Bounds on the spread of a 14a′ hole in trans-HNAsH

HNAsH is a chain H–N–As–H′ with dihedral angle τ (0° is cis), with z pointing from N to As and H in the yz plane on the +y side. It has N–H = 1.03 Å, N–As = 1.72 Å, As–H′ = 1.55 Å, ∠HNAs = 107°, ∠H′AsN = 97° and τ = 180°. Ĥ is the Coulomb Hamiltonian of 8 electrons (34 more are frozen) in 8 orbitals: 14a′² 15a′² 5a″² 16a′² of Hartree–Fock (RHF) in cc-pVDZ, and the span of their 4 most occupied MP2 natural virtuals. Its rounded integrals define a finite-basis problem, not the continuum one. Energies are in eV, with totals counted from E(RHF) = −2289.719 Eh. The Fock levels are 14a′ −15.09 (55% on N), 15a′ −13.72 (41% on N), 5a″ −10.57 (57% on N), 16a′ −10.16 (50% on As), 6a″ 3.36 (54% on As), 17a′ 8.21 (59% on As), 18a′ 13.30 (53% on As) and 19a′ 22.87. Percentages are uncertified weights of orbitals on atoms and, below, of vectors in excitations i → a of the RHF determinant (only the largest are listed).

ψ is the lowest of 924 ¹A′ states (in Cs). An electron is suddenly removed from 14a′. Bound the probability F(t) that the ion is left less than t above ψ, from k Lanczos steps on the normalized hole state. Their diagonal and off-diagonal elements a_k and b_k are fixed by its first 2k energy moments (ψ comes from an untimed, verified diagonalization). Bounds are rounded outwards. Widths are taken from the printed bounds; other table entries, intermediate steps and diagnostics use unrounded values.

The 14a′ spin orbital has occupation 0.9906, and its hole spreads over 1204 ²A′ states with mean a₁ = 15.502, against Koopmans' 15.09. The variance, b₁² = 5.310², is 20% 14a′ 5a″ → 6a″, 10% 14a′ 16a′ → 19a′ and 9.5% 14a′² → 19a′. By Cantelli, F(8) ≤ 5.310²/(5.310² + 7.502²) ≈ 0.334 and F(32) ≥ 16.498²/(5.310² + 16.498²) ≈ 0.906.

With a₂ = 38.130 and b₂ = 13.250, the orthonormal polynomials at t = 20 are p₁ = 4.498/5.310 = 0.8471 and p₂ = (−18.130×0.8471 − 5.310)/13.250 = −1.5598. So a line at 20 can hold at most 1/(1 + 0.8471² + 1.5598²) ≈ 0.241. It does so when the Lanczos matrix is extended to 3×3 with the diagonal element 20 − 13.250×0.8471/(−1.5598) ≈ 27.2, which gives the rounded weights 0.7402 at 13.2, 0.2409 at 20 and 0.0189 at 47.6. By the Chebyshev–Markov–Stieltjes inequalities, its weight below t, without and with that line, encloses the true one: F(20) is in [0.740, 0.982]. No gap is needed.

The chain goes on with (a, b) = (46.4, 22.9), (52.8, 26.5), …, and 32 steps take 53 ms. The table bounds F(t), and its last row the most that any cell of a fine partition of the energy axis can hold:
t | k = 1 | k = 2 | k = 4 | k = 8 | k = 16 | k = 32
8 | [0, 0.334] | [0, 0.092] | [0, 0.024] | [0, 0.007] | [0, 0.001] | [0, 0.001]
12 | [0, 0.697] | [0, 0.446] | [0, 0.271] | [0, 0.225] | [0.019, 0.095] | [0.020, 0.021]
14 | [0, 0.926] | [0, 0.915] | [0, 0.908] | [0.031, 0.837] | [0.077, 0.720] | [0.156, 0.213]
16 | [0.008, 1] | [0.217, 0.976] | [0.454, 0.952] | [0.586, 0.938] | [0.766, 0.915] | [0.873, 0.884]
18 | [0.181, 1] | [0.572, 0.979] | [0.708, 0.962] | [0.816, 0.945] | [0.875, 0.925] | [0.885, 0.919]
20 | [0.417, 1] | [0.740, 0.982] | [0.801, 0.970] | [0.873, 0.952] | [0.895, 0.941] | [0.913, 0.928]
24 | [0.719, 1] | [0.861, 0.987] | [0.876, 0.981] | [0.911, 0.968] | [0.928, 0.959] | [0.936, 0.954]
32 | [0.906, 1] | [0.925, 0.997] | [0.938, 0.993] | [0.951, 0.984] | [0.958, 0.978] | [0.962, 0.973]
any one line | ≤ 1 | ≤ 0.97 | ≤ 0.92 | ≤ 0.85 | ≤ 0.73 | ≤ 0.62

Diagonalization (uncertified) finds the main lines 0.14 at 12.44 (57% 15a′ hole), 0.44 at 14.27 (41% 14a′ hole), 0.28 at 14.69 (64% 5a″ 16a′ → 6a″) and 0.027 at 17.53 (42% 5a″ 16a′ → 6a″). The widest interval left, at t = 14, is 0.27 eV from the line at 14.27. No line has half the weight, but 32 steps do not prove it.

For each hole, the same bounds on F at a window's two ends bound the weight in it:
hole | occupation | a₁ | b₁ | k | heaviest Ritz line | window | weight in it
14a′ | 0.991 | 15.50 | 5.31 | 32 | 0.458 at 14.28 | 12 to 16 | [0.853, 0.864]
15a′ | 0.987 | 14.08 | 4.68 | 32 | 0.599 at 12.44 | 10 to 14 | [0.598, 0.600]
5a″ | 0.952 | 11.62 | 4.52 | 32 | 0.934 at 10.64 | 9 to 13 | [0.933, 0.934]
16a′ | 0.983 | 10.57 | 4.94 | 32 | 0.872 at 9.32 | 7 to 11 | [0.872, 0.873]